A self-gravitating Bose mixture of 3 + 3 particles with masses 1 and 2

In the 3D continuum (ħ = 1), 3 bosons A of mass 1 and 3 bosons B of mass 2 attract through −g/r, with g = 1 for AA, 4 for BB and 2 for AB. Bound the lowest energy E at zero total momentum.

Final and intermediate bounds are rounded outwards (lower ones down, upper ones up). Gaps come from the printed bounds.

1. Sharing the kinetic energy. Give like pairs k = (pᵢ − pⱼ)/2, and unlike ones, with i in A, k = xpᵢ − ypⱼ, where x + y = 1. Each k is conjugate to its pair's separation, so if the kinetic energy is Σ ak², H is a sum of hydrogen atoms, each at least −g²/(4a). Let S and S′ be each species' sum of p², and ±Q its total momentum. Then Σ k² is (3S − Q²)/4 over AA, (3S′ − Q²)/4 over BB, and 3x²S + 3y²S′ + 2xyQ² over AB. Matching the kinetic energy fixes the three a. The best x below comes from a scan.
x = 1/2: (5/12)(3S − Q²)/4 + (1/12)(3S′ − Q²)/4 + (1/4)(3S/4 + 3S′/4 + Q²/2) = S/2 + S′/4,
so E ≥ −(3·1²/(5/12) + 3·4²/(1/12) + 9·2²/(1/4))/4 = −181.8.
x = 2/3: (2/9)(3S − Q²)/4 + (2/9)(3S′ − Q²)/4 + (1/4)(4S/3 + S′/3 + 4Q²/9) = S/2 + S′/4,
so E ≥ −(3·1²/(2/9) + 3·4²/(2/9) + 9·2²/(1/4))/4 = −747/8 ≥ −93.4.
x = 3/4: (5/48)(3S − Q²)/4 + (13/48)(3S′ − Q²)/4 + (1/4)(27S/16 + 3S′/16 + 3Q²/8) = S/2 + S′/4,
so E ≥ −(3·1²/(5/48) + 3·4²/(13/48) + 9·2²/(1/4))/4 = −5688/65 ≥ −87.6.

2. Local energy. For ψ > 0, E is at least the least Hψ/ψ (Barta). Take a product of e^(−cr) over pairs, with c = μg and μ the reduced mass. Every 1/r cancels, each pair leaves −c²/(2μ), and each angle leaves −w cos θ, with w the product of the corner's two c over its mass. Maximize each triangle's three angles together. With unit vectors eᵢ along the opposite sides, taken round the triangle, Σ wᵢ cos θᵢ = w₁w₂w₃(Σ 1/wᵢ² − |Σ eᵢ/wᵢ|²)/2. Drop the square, unless one 1/w outweighs the other two: then the maximum is on a line, the two larger w less the smallest. Here c = 1/2 for AA, 4 for BB and 4/3 for AB, and the pairs leave −3·(1/4) − 3·8 − 9·(4/3) = −147/4.
One triangle AAA: w = 1/4, 1/4, 1/4 give at most 3·(1/4)/2 = 0.375
Nine triangles AAB: w = 2/3, 2/3, 8/9 give at most ((8/9)·(2/3)/(2/3) + (8/9)·(2/3)/(2/3) + (2/3)·(2/3)/(8/9))/2 ≤ 1.139
Nine triangles ABB: w = 16/9, 8/3, 8/3 give at most ((8/3)·(8/3)/(16/9) + (8/3)·(16/9)/(8/3) + (8/3)·(16/9)/(8/3))/2 ≤ 3.778
One triangle BBB: w = 8, 8, 8 give at most 3·8/2 = 12
So E ≥ −147/4 − 0.375 − 9·1.139 − 9·3.778 − 12 ≥ −93.4.

3. Product states. Any state bounds E from above, by −V²/(4T) after the best dilation, where V is its attraction and T its kinetic energy less the centre of mass's. N particles of mass m add N(1/m − 1/9)⟨p²⟩/2 to T. Clouds from e^(−ar) and e^(−br) have ⟨1/r₁₂⟩ = ab(a² + 3ab + b²)/(a + b)³, which is 5a/8 at a = b. For e^(−ar²/2) and e^(−br²/2) it's 2√(ab/(π(a + b))). T is 4/3 of an A's ⟨p²⟩ plus 7/12 of a B's.
With A in e^(−7r) and B in e^(−13r), T = (4/3)·49 + (7/12)·169 = 1967/12 and V = 3·5·7/8 + 12·5·13/8 + 18·7·13·(7² + 3·7·13 + 13²)/20³ ≥ 211.15. So E ≤ −211.15²/(4·(1967/12)) ≤ −67.9.
With A in e^(−r²/2) and B in e^(−3r²/2), T = 1.5·(4/3 + (7/12)·3) = 37/8 and V = (2/√π)(3·√(1/2) + 12·√(3/2) + 18·√(3/4)) ≥ 36.567. So E ≤ −36.567²/(4·(37/8)) ≤ −72.2.

Result: −87.6 ≤ E ≤ −72.2. Relative to the trial state's total binding, 72.2, the gaps are 152% (shared kinetic energy at x = 1/2), 29.4% (shared kinetic energy at x = 2/3), 21.3% (shared kinetic energy at x = 3/4) and 29.4% (local energy). Alone, each species' energy is at least −N²(N − 1)mg²/16 (Hall–Post), or −9/8 − 36 in all, so mixing gains at least 35.0.

Second case. 3 bosons A of mass 1 and 3 bosons B of mass 2 attract through −g/r, with g = 1 for AA, 1 for BB and 1 for AB.

1. Sharing the kinetic energy.
x = 1/2: (5/12)(3S − Q²)/4 + (1/12)(3S′ − Q²)/4 + (1/4)(3S/4 + 3S′/4 + Q²/2) = S/2 + S′/4,
so E ≥ −(3·1²/(5/12) + 3·1²/(1/12) + 9·1²/(1/4))/4 = −19.8.
x = 2/3: (2/9)(3S − Q²)/4 + (2/9)(3S′ − Q²)/4 + (1/4)(4S/3 + S′/3 + 4Q²/9) = S/2 + S′/4,
so E ≥ −(3·1²/(2/9) + 3·1²/(2/9) + 9·1²/(1/4))/4 = −15.75.
x = 5/8: (53/192)(3S − Q²)/4 + (37/192)(3S′ − Q²)/4 + (1/4)(75S/64 + 27S′/64 + 15Q²/32) = S/2 + S′/4,
so E ≥ −(3·1²/(53/192) + 3·1²/(37/192) + 9·1²/(1/4))/4 ≥ −15.61.

2. Local energy. Here c = 1/2 for AA, 1 for BB and 2/3 for AB, and the pairs leave −3·(1/4) − 3·(1/2) − 9·(1/3) = −21/4.
One triangle AAA: w = 1/4, 1/4, 1/4 give at most 3·(1/4)/2 = 0.375
Nine triangles AAB: w = 1/3, 1/3, 2/9 give at most ((1/3)·(1/3)/(2/9) + (1/3)·(2/9)/(1/3) + (1/3)·(2/9)/(1/3))/2 ≤ 0.4723
Nine triangles ABB: w = 4/9, 1/3, 1/3 give at most ((4/9)·(1/3)/(1/3) + (4/9)·(1/3)/(1/3) + (1/3)·(1/3)/(4/9))/2 ≤ 0.5695
One triangle BBB: w = 1/2, 1/2, 1/2 give at most 3·(1/2)/2 = 0.75
So E ≥ −21/4 − 0.375 − 9·0.4723 − 9·0.5695 − 0.75 ≥ −15.76.

3. Product states. T is 4/3 of an A's ⟨p²⟩ plus 7/12 of a B's.
With A in e^(−5r) and B in e^(−7r), T = (4/3)·25 + (7/12)·49 = 743/12 and V = 3·5·5/8 + 3·5·7/8 + 9·5·7·(5² + 3·5·7 + 7²)/12³ ≥ 55.130. So E ≤ −55.130²/(4·(743/12)) ≤ −12.27.
With A in e^(−5r²/2) and B in e^(−9r²/2), T = 1.5·((4/3)·5 + (7/12)·9) = 143/8 and V = (2/√π)(3·√(5/2) + 3·√(9/2) + 9·√(45/14)) ≥ 30.740. So E ≤ −30.740²/(4·(143/8)) ≤ −13.21.

Result: −15.61 ≤ E ≤ −13.21. Relative to the trial state's total binding, 13.21, the gaps are 49.9% (shared kinetic energy at x = 1/2), 19.2% (shared kinetic energy at x = 2/3), 18.2% (shared kinetic energy at x = 5/8) and 19.3% (local energy). Alone, each species' energy is at least −N²(N − 1)mg²/16 (Hall–Post), or −9/8 − 9/4 in all, so mixing gains at least 9.83.

Third case. 3 bosons A of mass 1 and 3 bosons B of mass 2 attract through −g/r, with g = 1 for AA, 2 for BB and 3 for AB.

1. Sharing the kinetic energy.
x = 1/2: (5/12)(3S − Q²)/4 + (1/12)(3S′ − Q²)/4 + (1/4)(3S/4 + 3S′/4 + Q²/2) = S/2 + S′/4,
so E ≥ −(3·1²/(5/12) + 3·2²/(1/12) + 9·3²/(1/4))/4 = −118.8.
x = 2/3: (2/9)(3S − Q²)/4 + (2/9)(3S′ − Q²)/4 + (1/4)(4S/3 + S′/3 + 4Q²/9) = S/2 + S′/4,
so E ≥ −(3·1²/(2/9) + 3·2²/(2/9) + 9·3²/(1/4))/4 = −783/8 ≥ −97.9.

2. Local energy. Here c = 1/2 for AA, 2 for BB and 2 for AB, and the pairs leave −3·(1/4) − 3·2 − 9·3 = −135/4.
One triangle AAA: w = 1/4, 1/4, 1/4 give at most 3·(1/4)/2 = 0.375
Nine triangles AAB: w = 1, 1, 2 give at most (2·1 + 2·1 + 1/2)/2 = 2.25
Nine triangles ABB: w = 4, 2, 2 give at most (4·2/2 + 4·2/2 + 2·2/4)/2 = 4.5
One triangle BBB: w = 2, 2, 2 give at most 3·2/2 = 3
So E ≥ −135/4 − 0.375 − 9·2.25 − 9·4.5 − 3 = −783/8 ≥ −97.9.

3. Product states. T is 4/3 of an A's ⟨p²⟩ plus 7/12 of a B's.
With A in e^(−7r) and B in e^(−10r), T = (4/3)·49 + (7/12)·100 = 371/3 and V = 3·5·7/8 + 6·5·10/8 + 27·7·10·(7² + 3·7·10 + 10²)/17³ ≥ 188.73. So E ≤ −188.73²/(4·(371/3)) ≤ −72.0.
With A in e^(−7r²/2) and B in e^(−13r²/2), T = 1.5·((4/3)·7 + (7/12)·13) = 203/8 and V = (2/√π)(3·√(7/2) + 6·√(13/2) + 27·√4.55) ≥ 88.580. So E ≤ −88.580²/(4·(203/8)) ≤ −77.3.

Result: −97.9 ≤ E ≤ −77.3. Relative to the trial state's total binding, 77.3, the gaps are 53.7% (shared kinetic energy at x = 1/2), 26.6% (shared kinetic energy at x = 2/3) and 26.6% (local energy). Alone, each species' energy is at least −N²(N − 1)mg²/16 (Hall–Post), or −9/8 − 9 in all, so mixing gains at least 67.1.